N–H stretches of methyl carbamate with 2 quanta

In methyl carbamate (SMILES COC(N)=O), with the dihedral O–C–O–C near 0°, take 2 N–H bonds that share their N atom, namely those of the NH₂ group, and no other motion. With Δrᵢ a bond's extension and Morse parameters a = (2.1, 2.12) Å⁻¹, let xᵢ = aᵢΔrᵢ ∈ ℝ, pᵢ = −i∂/∂xᵢ and yᵢ = 1 − exp(−xᵢ). Masses, angles and B3LYP/def2-SVP force constants, rounded, give in cm⁻¹

H = 79.1p₁² + 80.6p₂² − 5.43p₁p₂ + 43500y₁² + 42200y₂² − 510y₁y₂.

With eigenvalues E₀ ≤ E₁ ≤ … counted by multiplicity, enclose the cluster E₃ to E₅, in which the bonds share 2 quanta. All claims are about this model, not about experiment.

Bounds, including derived ones and the highest Ritz value, are rounded outwards (lower ones down, upper ones up), and the fraction paid for each cross term is rounded up. Percentages come from the printed numbers.

Uncoupled, the Morse levels are 3709.906(v + ½) − 79.1(v + ½)² for bond 1 and 3688.534(v + ½) − 80.6(v + ½)² for bond 2. In products of those states the cluster's diagonal energies are 10603.3 for |20⟩; 10736.2 for |11⟩; 10551.6 for |02⟩. Moving one quantum gives elements such as ⟨20|H|11⟩ = −94.4 and ⟨11|H|02⟩ = −94.3; for harmonic bonds 1 and 2 with a single quantum it would be −2.715·23.16 − 255/23.16 = −73.9, where 23.16 is the geometric mean of √(43500/79.1) and √(42200/80.6). The eigenvalues of this block are the usual local-mode estimate, and are not bounds.

To count levels, pay for each cross term out of its two squares (2|ab| ≤ a² + b²). That leaves 0.965 of the pᵢ² terms and 0.994 of the yᵢ² terms, so H is at least a sum of Morse oscillators with levels 3633.454(v + ½) − 76.3315(v + ½)² for bond 1 and 3612.523(v + ½) − 77.779(v + ½)² for bond 2. It gives E₃ ≥ 10342.8, which is 150 too low. But it has just 6 states with at most 2 quanta, and the lowest of the others, |03⟩, proves E₆ ≥ 13488.6.

That is 2676 above the highest Ritz value in those 6 products, 10812.38, so Temple's inequality, with that Ritz vector's variance, gives E₅ ≥ 10809.01. For the other levels it would divide by spacings inside the cluster. Lehmann's method needs only the outer gap: if (H − λ)(H − 13488.6) is negative on a j-dimensional space, then E_(6−j) > λ. The table gives the distance between Lehmann's and Ritz's bounds before rounding, for three levels and for the widest in the cluster, which is also given relative to the cluster's spread of 319.

quanta in the basis | functions | E₀ | E₃ | E₅ | widest | widest/spread | time
≤ 2 | 6 | 0.022 | 2.7 | 3.4 | 3.4 | 1.1% | 20 ms
≤ 4 | 15 | 0.00015 | 0.50 | 0.19 | 0.50 | 0.16% | 30 ms
≤ 6 | 28 | 2.5×10⁻⁶ | 0.0074 | 0.0030 | 0.0074 | 0.0023% | 30 ms
≤ 8 | 45 | 1.4×10⁻⁷ | 0.00018 | 8.9×10⁻⁵ | 0.00018 | 5.6×10⁻⁵% | 30 ms

The best enclosures are 3658.70210 ≤ E₀ ≤ 3658.70211 and the following. The last column is the Ritz state's weight on products with all quanta in one bond, uncertified.

level | enclosure | block's eigenvalue | which is | weight
E₃ | [10492.3323, 10492.3326] | 10493.42 | too high | 0.78
E₄ | [10584.3302, 10584.3304] | 10585.57 | too high | 0.97
E₅ | [10810.9000, 10810.9002] | 10812.09 | too high | 0.25

The same calculation encloses the lower clusters. The lowest 2 levels of a cluster span [140.42, 140.43] with 1 quantum and [91.997, 91.999] with 2. So for these N–H bonds the span provably shrinks from 1 to 2 quanta.

Gaps and ratios use the printed bounds unless stated. Intermediate decimals and uncertified values are each rounded from full precision.